A Landau-level droplet of four spin-polarized fermions at L = 19 with Gaussian repulsion: bounds from smaller clusters

Four spin-polarized fermions in the plane are restricted to one Landau level, with orbitals of angular momentum 0, 1, 2, … and total angular momentum L = 19, which leaves 39 states. A pair of relative angular momentum m (odd) has the energy V_m = (9/10)^m, as for a Gaussian potential in the lowest level. Bound the least interaction energy E.

Bounds are rounded outwards (lower ones down, upper ones up), the certificate's constant down, and the first term of each S(x) up. Gaps come from the printed numbers.

The energy is Σ V_m n_m, where n_m ≥ 0 is the mean number of pairs with that m, so conditions on the n_m bound it from below. The m of the 6 pairs sum to 4/2 times the part of L that isn't in the centre of mass, so Σ m n_m ≤ 4·19/2 = 38, a mean m ≤ 19/3. The optimum, on the convex hull of V_m, is n₅ = 2 and n₇ = 4, with V₅ ≈ 0.5905 and V₇ ≈ 0.4783, so E ≥ 2·0.5905 + 4·0.4783 → 3.09.

The guiding-centre structure factor at wave number √x is a mean square. Averaged over directions, that says S(x) = 2 exp(x/2) + Σ n_m L_m(x) ≥ 0, with Laguerre's L_m. With the first term rounded up, that optimum has S(0.5) ≈ 2.57 + 2·(−0.446) + 4·(−0.518) ≈ −0.4. Imposing it at 19 points up to x = 5 gives 3.13, at n₁ ≈ 0.493, n₅ ≈ 0.521 and n₇ ≈ 4.99 (rounded afterwards). The rounded certificate is V_m ≥ 0.8986 − 0.0522 m + 0.106 L_m(0.5) for m = 1, 3, …, 19, so E ≥ 6·0.8986 − 0.0522·38 − 0.106·2.57 ≥ 3.13.

Clusters give another bound. Let e_k(M) be the least energy of k particles with angular momentum M. Any k of the four have the same energy per pair as the whole, and a mean internal M ≤ 19(k − 1)/3, so the lower convex hull of e_k over all M ≤ 19 bounds that energy. Only M near the mean are listed, but the hull also takes in the others, bounded by diagonalization or by the hull for k − 1.
k = 3, mean M ≤ 38/3: for M = 8 to 17, e₃ ≥ 2.0288, 1.8906, 1.8762, 1.7532, 1.6209, 1.6209, 1.5152, 1.3897, 1.3897, 1.3093. The hull rests on M = 12 and 15, so E ≥ (6/3)·[(7/9)·1.6209 + (2/9)·1.3897] ≥ 3.13.

From above, the best single configuration, in the orbitals 1, 5, 6, 7, has n₁, n₃, …, n₁₅ ≈ 1.37, 0.59, 1.51, 0.82, 0.51, 0.77, 0.42, 0 and, from all its unrounded n_m, E ≤ 3.50. Diagonalization gives 1.08, 0.27, 1.53, 1.15, 0.96, 0.71, 0.27, 0.03 and E ≤ 3.30.
bound | largest matrix | E ≥ | gap/3.30 | time
pairs | 1 | 3.09 | 6.4% | –
pairs and S(x) | 1 | 3.13 | 5.2% | 3 ms
k = 3 | 24 | 3.13 | 5.2% | 20 ms

For L = 16 to 21, the best of these methods, rerun at each L, put E in [3.48, 3.59], [3.36, 3.47], [3.24, 3.33], [3.13, 3.30], [3.03, 3.18], [2.93, 3.07]. So it falls strictly on reaching L = 17 and 18, where the lowest state can't be a centre-of-mass excitation.